The third heavy-hole miniband of a Ge/SiGe superlattice with eight layers in 17.8 nm

At zero in-plane momentum, a heavy hole's envelope u(z) has H = −(d/dz) p (d/dz) + V, with p = (38.1/m) meV nm² for a relative mass m. These model layers repeat without end:

layer | material | d (nm) | V (meV) | m
1 | Si0.3Ge0.7 | 1.5 | 210 | 0.22
2 | Ge | 4 | 0 | 0.2
3 | Si0.15Ge0.85 | 1.5 | 100 | 0.21
4 | Si0.3Ge0.7 | 2 | 210 | 0.22
5 | Ge | 3 | 0 | 0.2
6 | Si0.15Ge0.85 | 1.5 | 100 | 0.21
7 | Si0.3Ge0.7 | 0.8 | 210 | 0.22
8 | Ge | 3.5 | 0 | 0.2

Enclose miniband 3 for all Bloch vectors, in meV.

All bounds are rounded outwards (lower ones down, upper ones up). Widths, gaps and percentages come from the printed bounds.

A free (Neumann) cut lets u jump, so it can only lower the levels. A hard (Dirichlet) one forces u = 0, and can only raise them. Neither leaves any dependence on the Bloch vector. Cutting all eight interfaces leaves boxes with levels V + p(jπ/d)², from j = 0 if free and j = 1 if hard. Here p ≈ 173.182, 190.50, 181.4286, 173.182, 190.50, 181.4286, 173.182, 190.50 and pπ²/d² ≈ 759.66, 117.51, 795.83, 427.31, 208.91, 795.83, 2670.7, 153.48. Rounded outwards, the free levels start 0, 0, 0, 100 and the hard ones 118, 154, 209, 471.

Cutting through the middles of layers 1, 4 and 7 leaves three wells.

between layers | lowest free levels ≥ | lowest hard levels ≤
1 and 4 | 38.8, 138.6 | 51.0, 188.4
4 and 7 | 52.9, 167.8 | 71.9, 266.2
7 and 1 | 38.0, 175.0 | 89.2, 356.5

Sorted, these put miniband 3 in [52.9, 89.2] and miniband 4 above 138.6, which proves a gap between them.

Each level is certified by a count. A layer's solution with end values u and w gives ⟨H − E⟩ = a(u² + w²) − 2buw, where q = √(|E − V|/p), a = pq cot qd and b = pq/sin qd (hyperbolic if E < V). Adding these forms gives an exact Schur complement, a cyclic matrix in which neighbouring interfaces couple by −b (the last by +b if u is antiperiodic). So the levels below E number Σ ⌊qd/π⌋, over layers with E > V, plus that matrix's negative pivots (Wittrick–Williams).

By Floquet theory the bottom of miniband 3 is the third periodic level. At E = 68.2, with p and q unrounded in the later columns:

layer | E − V | q | qd | a | b
1 | −141.8 | 0.9049 | 1.357 | 178.94 | 86.38
2 | 68.2 | 0.5983 | 2.393 | −122.78 | 167.53
3 | −31.8 | 0.4187 | 0.628 | 136.45 | 113.35
4 | −141.8 | 0.9049 | 1.810 | 165.34 | 52.72
5 | 68.2 | 0.5983 | 1.795 | −25.99 | 116.91
6 | −31.8 | 0.4187 | 0.628 | 136.45 | 113.35
7 | −141.8 | 0.9049 | 0.724 | 253.03 | 198.67
8 | 68.2 | 0.5983 | 2.094 | −65.77 | 131.60

From the interface before layer 1, the diagonal is 113.17, 56.16, 13.67, 301.79, 139.35, 110.46, 389.48, 187.26 and the corner entry −131.60. These rounded entries have pivots 113, −9.8, 2886, 297, 130, 5.3, −2024, 1.3, of the same signs as the exact ones, so the count is 0 + 2 = 2 and the bottom is above 68.2.

The top of miniband 3 is the third antiperiodic level. At E = 70.5:

layer | E − V | q | qd | a | b
1 | −139.5 | 0.8975 | 1.346 | 178.01 | 86.77
2 | 70.5 | 0.6083 | 2.433 | −135.31 | 178.16
3 | −29.5 | 0.4032 | 0.605 | 135.35 | 113.88
4 | −139.5 | 0.8975 | 1.795 | 164.25 | 53.11
5 | 70.5 | 0.6083 | 1.825 | −30.11 | 119.74
6 | −29.5 | 0.4032 | 0.605 | 135.35 | 113.88
7 | −139.5 | 0.8975 | 0.718 | 252.46 | 198.94
8 | 70.5 | 0.6083 | 2.129 | −72.40 | 136.64

From the interface before layer 1, the diagonal is 105.61, 42.70, 0.04, 299.60, 134.14, 105.24, 387.81, 180.06 and the corner entry 136.64. These rounded entries have pivots 106, −28.6, 1110, 288, 124, −10.1, 1676, −1.7, of the same signs as the exact ones, so the count is 0 + 3 = 3 and the top is below 70.5.

Bisecting on the same count gives the levels for each choice of cut:

cut at | bottom ≥ | top ≤ | excess over the last row's width | time
every interface | 0 | 209 | 9272% | –
every barrier | 52.9 | 89.2 | 1528% | 0.6 s
middle of layer 1 only | 65.26 | 74.04 | 294% | 0.1 s on average
middle of layer 2 only | 57.4 | 138.1 | 3519% | –
middle of layer 3 only | 68.18 | 71.42 | 45% | –
middle of layer 4 only | 66.28 | 73.43 | 221% | –
middle of layer 5 only | 68.0 | 150.6 | 3604% | –
middle of layer 6 only | 57.8 | 82.2 | 994% | –
middle of layer 7 only | 57.7 | 77.4 | 783% | –
middle of layer 8 only | 64.0 | 150.1 | 3761% | –
no cut | 68.23 | 70.46 | – | 0.1 s

The free cut in layer 7 loses about 11 at the bottom. Adding γu² just after it and subtracting γu² just before it changes nothing in the uncut crystal, but makes the bound 64.69 at γ = 220, 68.23 at γ = 430 and 66.88 at γ = 870 meV nm. These γ are chosen from the uncut crystal's edge state, as about half, once and twice its p(du/dz)/u ≈ 434 there.

With no cut, the bottom is also at most 68.24 and the top at least 70.45, so the width lies in [2.21, 2.23]. Miniband 2 ends in [55.44, 55.45], so the gap below lies in [12.78, 12.80]. Miniband 4 starts in [151.38, 151.39], so the gap above lies in [80.92, 80.94].